Order of two Bloch levels at k = (1/2, 0, −1/2) in a monoclinic lattice with space group P2₁

A particle in the infinite continuum has H = −∇² + V, with

V = −0.8 C₁ + 0.5 C₂ + 0.5 C₃ − 0.6 C₄
C₁ = cos x
C₂ = cos(x − z)
C₃ = sin x sin y
C₄ = sin(x − z) cos y

The coordinates are the phases bᵢ·r of the cell's reciprocal basis, so ∇² = ∂x² + 0.5∂x∂z + 1.25∂y² + 1.5∂z², with energies in units of ħ²b₁²/2m. Reciprocal vectors G = (h, j, l) have integer entries, and |G|² = h² + 0.5hl + 1.25j² + 1.5l².

At Bloch vector k = (1/2, 0, −1/2), sector A is even under (x, y, z) → (−x, y + π, −z). Sector B is odd under (−x, y + π, −z). Bound their lowest levels, E_A and E_B, and Δ = E_B − E_A.

Bounds are rounded outwards (lower ones down, upper ones up). Percentages, and bounds on Δ for this V, come from the printed numbers.

Term by term V ≥ −(0.8×1 + 0.5×1 + 0.5×1 + 0.6×1) = −2.4, and subdividing the cell proves V ≥ v = −1.59.

Sector A has symmetrized waves of kinetic energy 0.5, 0.75, 1.75, …, of which 14 are needed.

function | kinetic energy t | mean square
f₁ = cos(x/2 − z/2) | 0.5 | 1/2
f₂ = cos(x/2 + z/2) | 0.75 | 1/2
f₃ = sin(x/2 − z/2) sin y | 1.75 | 1/4
f₄ = sin(x/2 − z/2) cos y | 1.75 | 1/4
f₅ = sin(x/2 + z/2) sin y | 2 | 1/4
f₆ = cos(3x/2 − z/2) | 2.25 | 1/2
f₇ = cos(3x/2 + z/2) | 3 | 1/2
f₈ = cos(x/2 − 3z/2) | 3.25 | 1/2
f₉ = sin(3x/2 − z/2) sin y | 3.5 | 1/4
f₁₀ = sin(3x/2 − z/2) cos y | 3.5 | 1/4
f₁₁ = sin(3x/2 + z/2) sin y | 4.25 | 1/4
f₁₂ = cos(3x/2 − 3z/2) | 4.5 | 1/2
f₁₃ = sin(x/2 − 3z/2) cos y | 4.5 | 1/4
f₁₄ = sin(3x/2 − 3z/2) cos y | 5.75 | 1/4

C₁f₁ = (1/2) f₂ + (1/2) f₆
C₂f₁ = (1/2) f₁ + (1/2) f₁₂
C₃f₁ = (1/2) f₅ + (1/2) f₉
C₄f₁ = (1/2) f₄ + (1/2) f₁₄
Vf₁ = 0.25 f₁ − 0.4 f₂ − 0.3 f₄ + 0.25 f₅ − 0.4 f₆ + 0.25 f₉ + 0.25 f₁₂ − 0.3 f₁₄
C₁f₂ = (1/2) f₁ + (1/2) f₇
C₂f₂ = (1/2) f₆ + (1/2) f₈
C₃f₂ = (1/2) f₃ + (1/2) f₁₁
C₄f₂ = (1/2) f₁₀ + (1/2) f₁₃
Vf₂ = −0.4 f₁ + 0.25 f₃ + 0.25 f₆ − 0.4 f₇ + 0.25 f₈ − 0.3 f₁₀ + 0.25 f₁₁ − 0.3 f₁₃

So f₁ has energy θ = 0.5 + 0.25 = 0.75, and squared couplings (after normalization) w₂ = 0.4² = 0.16, w₄ = 0.3²/2 = 0.045, w₅ = 0.25²/2 = 0.03125, w₆ = 0.4² = 0.16, w₉ = 0.25²/2 = 0.03125, w₁₂ = 0.25² = 0.0625 and w₁₄ = 0.3²/2 = 0.045. Orthogonal to f₁ and f₂, H ≥ t + v ≥ 1.75 − 1.59 = 0.16. So E = −0.04 is a lower bound if the Schur complement of H − E on f₁ and f₂ is nonnegative. Each other function lowers that by at most the product of its couplings over t + v − E, which leaves 1/2 × [[a, b], [b, c]], with
a = 0.79 − 0.045/0.2 − 0.03125/0.45 − 0.16/0.7 − 0.03125/1.95 − 0.0625/2.95 − 0.045/4.2 ≥ 0.219
c = 0.79 − 0.03125/0.2 − 0.0625/0.7 − 0.16/1.45 − 0.0625/1.7 − 0.045/1.95 − 0.03125/2.7 − 0.045/2.95 ≥ 0.347
|b| = |−0.4 + 0.1/0.7| ≤ 0.258
As a > 0 and ac ≥ b², E_A ≥ −0.04. From above, f₁ + u f₂ has energy (0.75 − 0.8 u + 0.75 u²)/(1 + u²), and u = 1 gives E_A ≤ 0.35.

Sector B starts at t = 0.5, 0.75, 1.75, …, of which 14 are needed.

function | t | mean square
g₁ = sin(x/2 − z/2) | 0.5 | 1/2
g₂ = sin(x/2 + z/2) | 0.75 | 1/2
g₃ = cos(x/2 − z/2) cos y | 1.75 | 1/4
g₄ = cos(x/2 − z/2) sin y | 1.75 | 1/4
g₅ = cos(x/2 + z/2) sin y | 2 | 1/4
g₆ = sin(3x/2 − z/2) | 2.25 | 1/2
g₇ = sin(3x/2 + z/2) | 3 | 1/2
g₈ = sin(x/2 − 3z/2) | 3.25 | 1/2
g₉ = cos(3x/2 − z/2) cos y | 3.5 | 1/4
g₁₀ = cos(3x/2 − z/2) sin y | 3.5 | 1/4
g₁₁ = cos(3x/2 + z/2) sin y | 4.25 | 1/4
g₁₂ = sin(3x/2 − 3z/2) | 4.5 | 1/2
g₁₃ = cos(x/2 − 3z/2) cos y | 4.5 | 1/4
g₁₄ = cos(3x/2 − 3z/2) cos y | 5.75 | 1/4

C₁g₁ = −(1/2) g₂ + (1/2) g₆
C₂g₁ = −(1/2) g₁ + (1/2) g₁₂
C₃g₁ = (1/2) g₅ − (1/2) g₁₀
C₄g₁ = (1/2) g₃ − (1/2) g₁₄
Vg₁ = −0.25 g₁ + 0.4 g₂ − 0.3 g₃ + 0.25 g₅ − 0.4 g₆ − 0.25 g₁₀ + 0.25 g₁₂ + 0.3 g₁₄
C₁g₂ = −(1/2) g₁ + (1/2) g₇
C₂g₂ = (1/2) g₆ − (1/2) g₈
C₃g₂ = (1/2) g₄ − (1/2) g₁₁
C₄g₂ = −(1/2) g₉ + (1/2) g₁₃
Vg₂ = 0.4 g₁ + 0.25 g₄ + 0.25 g₆ − 0.4 g₇ − 0.25 g₈ + 0.3 g₉ − 0.25 g₁₁ − 0.3 g₁₃

Here θ = 0.5 − 0.25 = 0.25, and w₂ = 0.4² = 0.16, w₃ = 0.3²/2 = 0.045, w₅ = 0.25²/2 = 0.03125, w₆ = 0.4² = 0.16, w₁₀ = 0.25²/2 = 0.03125, w₁₂ = 0.25² = 0.0625 and w₁₄ = 0.3²/2 = 0.045. Keeping g₁ and g₂, with E = −0.38 below 1.75 − 1.59:
a = 0.63 − 0.045/0.54 − 0.03125/0.79 − 0.16/1.04 − 0.03125/2.29 − 0.0625/3.29 − 0.045/4.54 ≥ 0.31
c = 1.13 − 0.03125/0.54 − 0.0625/1.04 − 0.16/1.79 − 0.0625/2.04 − 0.045/2.29 − 0.03125/3.04 − 0.045/3.29 ≥ 0.848
|b| = |0.4 + 0.1/1.04| ≤ 0.497
As a > 0 and ac ≥ b², E_B ≥ −0.38. From above, g₁ + u g₂ has energy (0.25 + 0.8 u + 0.75 u²)/(1 + u²), and u = −0.55 gives E_B ≤ 0.03.

So far −0.73 ≤ Δ ≤ 0.07, which leaves the order open. Now let P project on a sector's n functions of least kinetic energy, listed above or not. Ritz's upper bound ignores the rest. Schur's lower bound keeps the couplings to them, but lowers V to −1.59 among them. Aronszajn's lowers W = V + 1.59 ≥ 0 to WP(PWP)⁻¹PW, and also bounds the second level, which Temple's inequality needs.

sector | n | Ritz (upper) | Schur | Aronszajn | Temple | (upper − best lower)/splitting | time
A | 1 | 0.75 | −0.95 | −0.86 | no bound | 434% | 4 ms
A | 4 | 0.32 | 0.07 | 0.14 | −11.31 | 48% | 4 ms
A | 9 | 0.270 | 0.187 | 0.199 | −0.106 | 19% | 5 ms
A | 21 | 0.2255 | 0.2195 | 0.2198 | 0.1741 | 1.5% | 6 ms
A | 48 | 0.22129 | 0.22110 | 0.22110 | 0.21798 | 0.051% | 10 ms
A | 106 | 0.2211269 | 0.2211252 | 0.2211252 | 0.2210748 | 0.00046% | 25 ms
B | 1 | 0.25 | −1.00 | −0.87 | no bound | 302% | 4 ms
B | 4 | 0.01 | −0.33 | −0.25 | −1.15 | 70% | 4 ms
B | 9 | −0.111 | −0.170 | −0.164 | −0.302 | 14% | 5 ms
B | 21 | −0.139 | −0.154 | −0.153 | −0.208 | 3.8% | 6 ms
B | 48 | −0.14995 | −0.15007 | −0.15006 | −0.15122 | 0.030% | 10 ms
B | 106 | −0.1500473 | −0.1500512 | −0.1500511 | −0.1501137 | 0.0010% | 28 ms

Hence −0.3711780 ≤ Δ ≤ −0.3711725, and B is lower. Among all the levels at this k (uncertified), E_A is band 2 and E_B is band 1.

First-order perturbation theory gives Δ = −0.5. Second order gives 0.75 − 0.16/0.25 − 0.045/1.25 − 0.03125/1.5 − 0.16/1.75 − 0.03125/3 − 0.0625/4 − 0.045/5.25 ≈ −0.073 for A, which is provably too low, by about 79% of |Δ|. For B it gives 0.25 − 0.16/0.25 − 0.045/1.25 − 0.03125/1.5 − 0.16/1.75 − 0.03125/3 − 0.0625/4 − 0.045/5.25 ≈ −0.573, which is provably too low, by about 114% of |Δ|.

With λV in place of V, second order predicts Δ ≈ −0.5 λ.

λ | predicted | certified Δ
−1 | 0.500 | [0.371, 0.372]
0.25 | −0.125 | [−0.115, −0.114]
0.5 | −0.250 | [−0.207, −0.206]
1 | −0.500 | [−0.372, −0.371]
2 | −1.00 | [−0.619, −0.618]
4 | −2.00 | [−0.758, −0.757]